Building the Kantorovich potential of three electrons on 9 sites of a simple cubic lattice

A finite lattice model has three electrons, at most one per site. The sites are A (0,0,0), B (1,0,0), C (2,0,0), D (0,0,1), E (1,0,1), F (2,0,1), G (0,1,1), H (1,1,1), J (0,0,2). The Coulomb pair energy 60/r is rounded to w = 60, 42, 35, 30, 27, 24, 21 at squared distances r² = 1, 2, 3, 4, 5, 6, 8. The mean occupations are ρ = A 0.2, B 0.4, C 0.4, D 0.2, E 0.6, F 0.6, G 0.2, H 0.2, J 0.2. A plan is a mixture of configurations (lists of occupied sites) with these means, and V is the least mean repulsion of any plan. No quantum state with these occupations has less.

The pair energies are
   B  C  D  E  F  G  H  J
A 60 30 60 42 27 42 35 30
B    60 42 60 42 35 42 27
C       27 42 60 24 35 21
D          60 30 60 42 60
E             60 42 60 42
F                27 42 27
G                   60 42
H                      35

Given any potential u on the sites, call a configuration's repulsion minus its sum of u its net energy. If c is the lowest of the 84 net energies, averaging gives V ≥ c + Σ u_i ρ_i. Start from the Hartree potential Σ_{j≠i} w_ij ρ_j, rounded: u = A 111, B 126, C 113, D 126, E 126, F 107, G 106, H 126, J 94. The lowest is CDH, with c = 104 − 113 − 126 − 126 = −261, so V ≥ −261 + 348 = 87.

If every lowest configuration has at most k electrons in a set S, but ρ(S) > k, raising u on S by δ gains δ(ρ(S) − k), until a fuller configuration ties. Each step scans many sets for an S with a large gain. It lists the configurations that are lowest, then one that ties with them soonest and its present net energy.
1. S = EFJ has ρ = 1.4 but gets none from CDH. BFJ has 2 there, at 96 − 126 − 107 − 94 = −231, so δ = 30/2 = 15. Now u = (111, 126, 113, 126, 141, 122, 106, 126, 109), c = −261, V ≥ 108.
2. S = EFG has ρ = 1.4 but gets at most 1 from BFJ, CDH. CEG has 2 there, at 108 − 113 − 141 − 106 = −252, so δ = 9. Now u = (111, 126, 113, 126, 150, 131, 115, 126, 109), c = −270, V ≥ 111.6.
3. S = BEH has ρ = 1.2 but gets 1 from BFJ, CEG. BFH has 2 there, at 126 − 126 − 131 − 126 = −257, so δ = 13. Now u = (111, 139, 113, 126, 163, 131, 115, 139, 109), c = −283, V ≥ 114.2.
4. S = ABCEF has ρ = 2.2 but gets at most 2 from BFH, BFJ, BHJ, CEG. AEF has 3 there, at 129 − 111 − 163 − 131 = −276, so δ = 7. Now u = (118, 146, 120, 126, 170, 138, 115, 139, 109), c = −297, V ≥ 115.6.
5. S = ACDHJ has ρ = 1.2 but gets 1 from AEF, BFH, BFJ, CEG. ACE has 2 there, at 114 − 118 − 120 − 170 = −294, so δ = 3. Now u = (121, 146, 123, 129, 170, 138, 115, 142, 112), c = −300, V ≥ 116.2.
6. S = D has ρ = 0.2 but gets none from ACE, AEF, BFH, BFJ, CEG, CEJ. BDF has 1 there, at 114 − 146 − 129 − 138 = −299, so δ = 1. Now u = (121, 146, 123, 130, 170, 138, 115, 142, 112), c = −300, V ≥ 116.4.

The lowest configurations can now be mixed into ρ, and such a plan attains the bound:
probability | configuration | repulsion | sum of u
0.2 | AEF | 42 + 27 + 60 = 129 | 429
0.2 | BDF | 42 + 42 + 30 = 114 | 414
0.2 | BFH | 42 + 42 + 42 = 126 | 426
0.2 | CEG | 42 + 24 + 42 = 108 | 408
0.2 | CEJ | 42 + 21 + 42 = 105 | 405
Hence V = 0.2·129 + 0.2·114 + 0.2·126 + 0.2·108 + 0.2·105 = 116.4, which is 57.72 below the mean field, Σ_{i<j} w_ij ρ_i ρ_j = 174.12. Relative to that 57.72, the gap was 51% initially, 15% after step 1, 3.8% after step 3 and 0.35% after step 5.

An error in the potential leaves the bound valid, at this price:
change | a lowest configuration | change in c | change in Σ u_i ρ_i | loss
u_E + 5 | ACE | −5 | 3 | 2
u_E − 5 | BDF | 0 | −3 | 3
u_B + 5 | BDF | −5 | 2 | 3
u_B − 5 | ACE | 0 | −2 | 2
u_A + 5 | ACE | −5 | 1 | 4
u_A − 5 | BDF | 0 | −1 | 1
u_G + 5 | CEG | −5 | 1 | 4
u_G − 5 | ACE | 0 | −1 | 1